The ground-state spin of spins 2 on a 10-site fragment of the face-centred cubic lattice

All 10 sites have spin s = 2. H = Σ J Sᵢ·Sⱼ over 15 bonds:
J = 1 on 1–2, 2–3, 2–5, 2–6, 3–5, 3–6, 4–7, 5–6, 5–8, 7–8, 7–9, 7–10, 8–9, 8–10, 9–10
Without diagonalizing, which total spin from 0 to 20 has the least energy E(S)? M is the total Sᶻ.

Bounds are rounded outwards (lower ones down, upper ones up). Differences and the percentage come from the printed bounds.

Lieb–Mattis fails on the loop 2–3–5–2, with its 3 antiferromagnetic bonds. A best collinear state turns 2, 3, 7, 8 down and frustrates 2–3, 5–6, 7–8, 9–10, for an energy −60 + 2×16 = −28 and |M| = 4. Others tie with it at |M| = 0.

S(A) sums the spins on the sites A, and a ⊗ b → c gives the sizes of two spins and of their sum. In a coupled state Sᵢ acts as gᵢS(A) (projection theorem), with g = 1 at first. Joining A to B adds the energy K times the product S(A)·S(B), where K = Σ J gᵢgⱼ over the bonds between them:
  Align S(1,5) to 4: g = 1/2.
  Align S(4,8) to 4: g = 1/2.
  S₃ with S₆, 2 ⊗ 2 → 0: product (0 − 6 − 6)/2 = −6, K = 1, energy −6.
  S₉ with S₁₀, 2 ⊗ 2 → 0: product (0 − 6 − 6)/2 = −6, K = 1, energy −6.
  S(1,5) with S₂, 4 ⊗ 2 → 2: product (6 − 20 − 6)/2 = −10, K = 2×1×(1/2) = 1, energy −10; g scales by (20 − 10)/6 = 5/3 and −2/3.
  S(1,2,5) with S₇, 2 ⊗ 2 → 4: product (20 − 6 − 6)/2 = 4, K = 0, energy 0; g scales by 1/2 and 1/2.
  S(1,2,5,7) with S(4,8), 4 ⊗ 4 → 0: product (0 − 20 − 20)/2 = −20, K = 1×(5/12)×(1/2) + 2×1×(1/2)×(1/2) = 17/24, energy −85/6.
So min E ≤ −2×6 − 10 − 85/6 = −217/6, with S = 0. A matrix-product state certifies E(0) ≤ −36.642. Any sector with a lower bound above that is out.

Split H − 2M into solvable pieces, whose minima add up to a lower bound. M′ is a piece's own M:
  S₁·S₂ is least at 2 ⊗ 2 → 0: −6; likewise S₄·S₇
  S₅·S₈ is least at 2 ⊗ 2 → 0: −6
  0.5 S(2,3,5,6)² − 2M′ is least at spin 1: 0.5×2 − 2×1 = −1; likewise S(7,8,9,10)²
The pieces' fields total 0 on 1, 4; 2 on 2, 3, 5…10. The field missing on single spins costs at most 2×2×2 = 8. Subtract the squares' s(s+1) terms, 24. The sum is −2×6 − 6 − 2×1 − 8 − 24 = −52, so at M = S, E(S) ≥ −52 + 2S. That reaches −36.642 at S ≈ 7.68, and excludes S ≥ 8.

A moment bound minimizes ⟨H⟩ requiring only ⟨O†O⟩ ≥ 0 for spin polynomials O of a given degree (at degree 3, scalars and vectors on connected sites), and that S² acts as S(S+1) in the moments used. Optimality adds two facts about a sector's lowest state: ⟨[H, Sᵢ·Sⱼ×Sₖ]⟩ = 0, and ⟨[O, [H, O]]⟩ ≥ 0 for O = Σ c Sᵢ·Sⱼ. Certified bounds on E(S) (costs are for S = 0), with a dash where one wasn't run:
S | multiplets | degree 1 (17 moments, <0.1 s) ≥ | degree 2 (290, 0.1 s) ≥ | + optimality (290, 0.3 s) ≥ | + degree 3 (889, 1 s) ≥ | trial ≤
0 | 19,845 | −42.001 | −36.740 | −36.701 | −36.647 | −36.642
1 | 56,925 | −42.001 | −36.734 | −36.697 | −36.573 | −36.406
2 | 86,725 | −42.001 | −36.696 | −36.661 | −36.486 | –
3 | 106,050 | −42.001 | −36.574 | – | – | –
4 | 113,706 | −42.001 | −36.233 | – | – | –
5 | 110,529 | −41.917 | −35.514 | – | – | –
6 | 98,945 | −41.375 | −34.330 | – | – | –
7 | 82,215 | −40.331 | −32.645 | – | – | –
The spins not listed are already excluded.

Degree 1 removes none; degree 2 removes S = 3 to 7; optimality removes none; degree 3 removes S = 1 and 2. E(0) is enclosed to 0.005 (0.014% of 36.642). So the ground state has S = 0. The lowest level of another spin lies between −36.574 + 36.642 = 0.068 and −36.406 + 36.647 = 0.241 higher.

Uncertified, symmetrized ⟨Sᵢ·Sⱼ⟩ at S = 0 in the last relaxation (trial state in brackets), for one bond of each symmetry class: −5.29 (−5.28) on 1–2, 0.02 (0.00) on 2–3, −4.51 (−4.57) on 2–5, −0.07 (0.00) on 3–5, −5.95 (−6.00) on 3–6, −4.93 (−4.95) on 5–8.